Grand potential of free fermions on the triangle-centred kagome lattice with two types of bond at T = 1/2

The infinite triangle-centred kagome lattice has sites A to E in each cell (r₁,r₂). With a bare letter meaning cell 0, the bonds of type 1 are the translates of B–C, B–C(−1,0), B–E, B–E(0,−1), C–E and C–E(1,−1); those of type 2 are the translates of A–B, A–C(−1,0), A–E(0,−1), B–D, C–D and D–E. Spinless fermions hop with the one-particle matrix h, whose elements are −3 on type 1 and −1 on type 2, with site energies −1 on A, D and 1 on B, C, E measured from the chemical potential. With Boltzmann's constant 1, bound W = 1/10 − T ln 2 − Ω, where Ω is the grand potential per site.

Bounds are rounded outwards (lower ones down, upper ones up), and the gaps between them come from the printed numbers.

Over h's eigenvalues ε, Ω = ⟨ε⟩/2 − T⟨ln 2cosh(ε/2T)⟩. So W is the mean of g(x) = (1/2) ln cosh(√x) over the spectrum of x = h². As a sum of T ln(1 + x/ν²) over Matsubara frequencies ν, g has derivatives of alternating sign. The absolute entries of h map the site weights (1, 4, 4, 1, 4) to (13, 54, 54, 13, 54), at most 27/2 times as much, so x ≤ 729/4.

Summing the squares in a row of hᵏ gives the diagonal of h²ᵏ.
At A and D, h²: 4×1² = 4; h⁴: 3×6² + 4² + 6×3² + 3×1² = 181; h⁶: 3×53² + 6×25² + 22² + 3×13² + 12×9² + 6×3² = 14194.
At B, C and E, h²: 4×3² + 3×1² = 39; h⁴: 39² + 8×9² + 2×6² + 4×4² + 4×3² = 2341; h⁶: 4×188² + 2×54² + 2×53² + 8×33² + 12×27² + 4×25² + 21² + 8×9² = 173875.

For k = 0, 1, …, the moments mₖ = ⟨xᵏ⟩ begin 1, 25, 1477, 550013/5, 48596009/5, 970128385, 523304200529/5. The means of (729/4 − x)xᵏ begin 629/4, 12317/4, 3183613/20, 206575441/20, 16023922861/20.

A Gauss, Radau or Lobatto rule replaces the spectrum by a few weighted nodes with the same moments up to order K, fixing none, one or both ends of x's range as nodes. The others are the roots of a polynomial that is orthogonal under the weight which vanishes at those ends. The rule integrates a Hermite interpolant of g, whose remainder has one sign, so rules with a node at 0 give lower bounds and the others upper bounds.
K = 1: Lobatto gives (629/729) g(0) + (100/729) g(729/4), so W ≥ 0.878.
   Gauss gives g(25), so W ≤ 2.154.
K = 2: Radau gives (852/1477) g(0) + (625/1477) g(1477/25), so W ≥ 1.479.
   Radau gives 0.96669 g(19.582) + 0.03331 g(729/4) ≈ 1.8039 + 0.2133, so W ≤ 2.018.
K = 3: Lobatto gives 0.5360 g(0) + 0.45625 g(51.695) + 0.007760 g(729/4) ≈ 0 + 1.4821 + 0.0497, so W ≥ 1.531.
   Gauss, from the roots of 355x² − 30449x + 236890, gives 0.7612 g(8.653) + 0.2388 g(77.12) ≈ 0.857 + 0.966, so W ≤ 1.823.
K = 4: Radau, from the roots of x² − 141.603x + 3965.78, gives 0.4798 g(0) + 0.44294 g(38.443) + 0.077279 g(103.16) ≈ 0 + 1.2197 + 0.3657, so W ≥ 1.585.
   Radau, from the roots of x² − 72.932x + 415.86, gives 0.6962 g(6.235) + 0.3004 g(66.70) + 0.003420 g(729/4) ≈ 0.630 + 1.123 + 0.022, so W ≤ 1.775.

Gaps are relative to the last row's midpoint, W ≈ 1.65, and some odd K are skipped.
K | W ≥ | W ≤ | gap/W
5 | 1.595 | 1.700 | 6.4%
6 | 1.620 | 1.691 | 4.3%
7 | 1.626 | 1.676 | 3.0%
8 | 1.639 | 1.673 | 2.1%
10 | 1.647 | 1.663 | 0.97%
12 | 1.6513 | 1.6593 | 0.48%
14 | 1.6528 | 1.6570 | 0.25%
16 | 1.6536 | 1.6558 | 0.13%
18 | 1.6540 | 1.6552 | 0.073%
20 | 1.65420 | 1.65477 | 0.035%
These rules and 20 exact moments took 0.4 s. The high-temperature series begins 25/4 − 1477/24 + 550013/450 − 118018879/3600 ≈ −31616, with growing terms. At K = 8, knowing only x ≤ 729/2 gives W ≤ 1.674, and having no ceiling W ≤ 1.676, which multiply the gap by 1.0 and 1.1.

The derivatives of ½√x tanh(√x/2T) and of √x alternate too. At K = 20, the first gives the energy −1.8067 ≤ ⟨H − μN⟩ ≤ −1.8031 per site, hence for the entropy s = (⟨H − μN⟩ − Ω)/T, 0.1881 ≤ s ≤ 0.1965. The second gives −1.860 ≤ Ω ≤ −1.822 at T = 0.